Inner projections for two particles on a 3-sphere, with inverse-quartic repulsion

Two spin-½ fermions on the surface of a 3-sphere in ℝ⁴ have H = −½(∇₁² + ∇₂²) + V, with V = 30/r⁴ along the chord r, for unit radius. E is the lowest level of symmetry ³Pᵉ, whose states are functions of r times x₁y₂ − x₂y₁.

Bounds are rounded outwards (lower ones down, upper ones up). Gaps come from the printed numbers.

Write the state as f(r) times the free state with orbital momenta 1 and 1. On f, H = 3 + K + V, and means ⟨…⟩ have the weight r⁴(4 − r²)^(3/2) on [0, 2]. Here Krᵏ = ¼k(k + 8) rᵏ − k(k + 3) rᵏ⁻², so Kr = −4/r + (9/4)r and Kr² = −10 + 5r². Its levels are 0, 5, 12, 21, … ⟨Krᵏ⟩ = 0 and ⟨r⟩ = μ = (4096/945)/π ≈ 1.379680 give ⟨r⁻¹⟩ = (9/16)μ, ⟨r²⟩ = 2, ⟨r³⟩ = (24/11)μ, ⟨r⁴⟩ = 14/3, ⟨r⁵⟩ = (768/143)μ, ⟨r⁶⟩ = 12, ⟨r⁷⟩ = (2048/143)μ and ⟨r⁸⟩ = 33.

Schwarz's inequality gives V ≥ |g⟩⟨g|/⟨g²/V⟩ for any g. Choosing g = (K − ε)f makes this weaker repulsion solvable: it lifts as many of K's levels above ε as the quadratic form G = ⟨fg⟩ + ⟨g²/V⟩ has negative directions. Try f = 1, with Kf = 0 and 1/V = r⁴/30:
⟨r⁴f²⟩ = ⟨r⁴⟩ = 14/3.
So G = (7/45)ε² − ε, negative from 0 to 6.429. K's next level is 5, so this proves only E − 3 ≥ 5.

At ε = 6.025, two levels must be lifted:
f = 1 − 0.0224r − 0.372r²
g = 0.0896/r − 2.305 + 0.08456r + 0.3813r²
⟨fg⟩ ≈ −0.4042
⟨g²/V⟩ ≈ 0.2107;
f = 1 − 2.85r + 1.98r²
g = 11.4/r − 25.825 + 10.75875r − 2.0295r²
⟨fg⟩ ≈ −6.803594
⟨g²/V⟩ ≈ 6.803164.
G ≈ [[−0.1935, −5.89×10⁻⁵], [−5.89×10⁻⁵, −0.000430]] is negative definite, so E − 3 ≥ 6.025. Bazley's projection on 1, 2, 4, 8 and 16 of K's eigenfunctions gives 5.000, 5.925, 6.03814, 6.038974 and 6.038988044.

Building f from the first n of 1, r, r², …, with Rayleigh–Ritz in the same, encloses E − 3. Gaps are relative to V's shift of this level, about 6.04.
n | lower | upper | gap | time
2 | 4.99 | 8.53 | 59% | 10 ms
3 | 6.02 | 6.20 | 3.0% | 10 ms
4 | 6.0370 | 6.0420 | 0.083% | 20 ms
6 | 6.03893 | 6.03926 | 0.0055% | 20 ms
8 | 6.038987 | 6.039004 | 0.00028% | 30 ms
12 | 6.038988035 | 6.038988116 | 1.3×10⁻⁶% | 60 ms
So, with Bazley's lower bound, 9.038988044 ≤ E ≤ 9.038988116.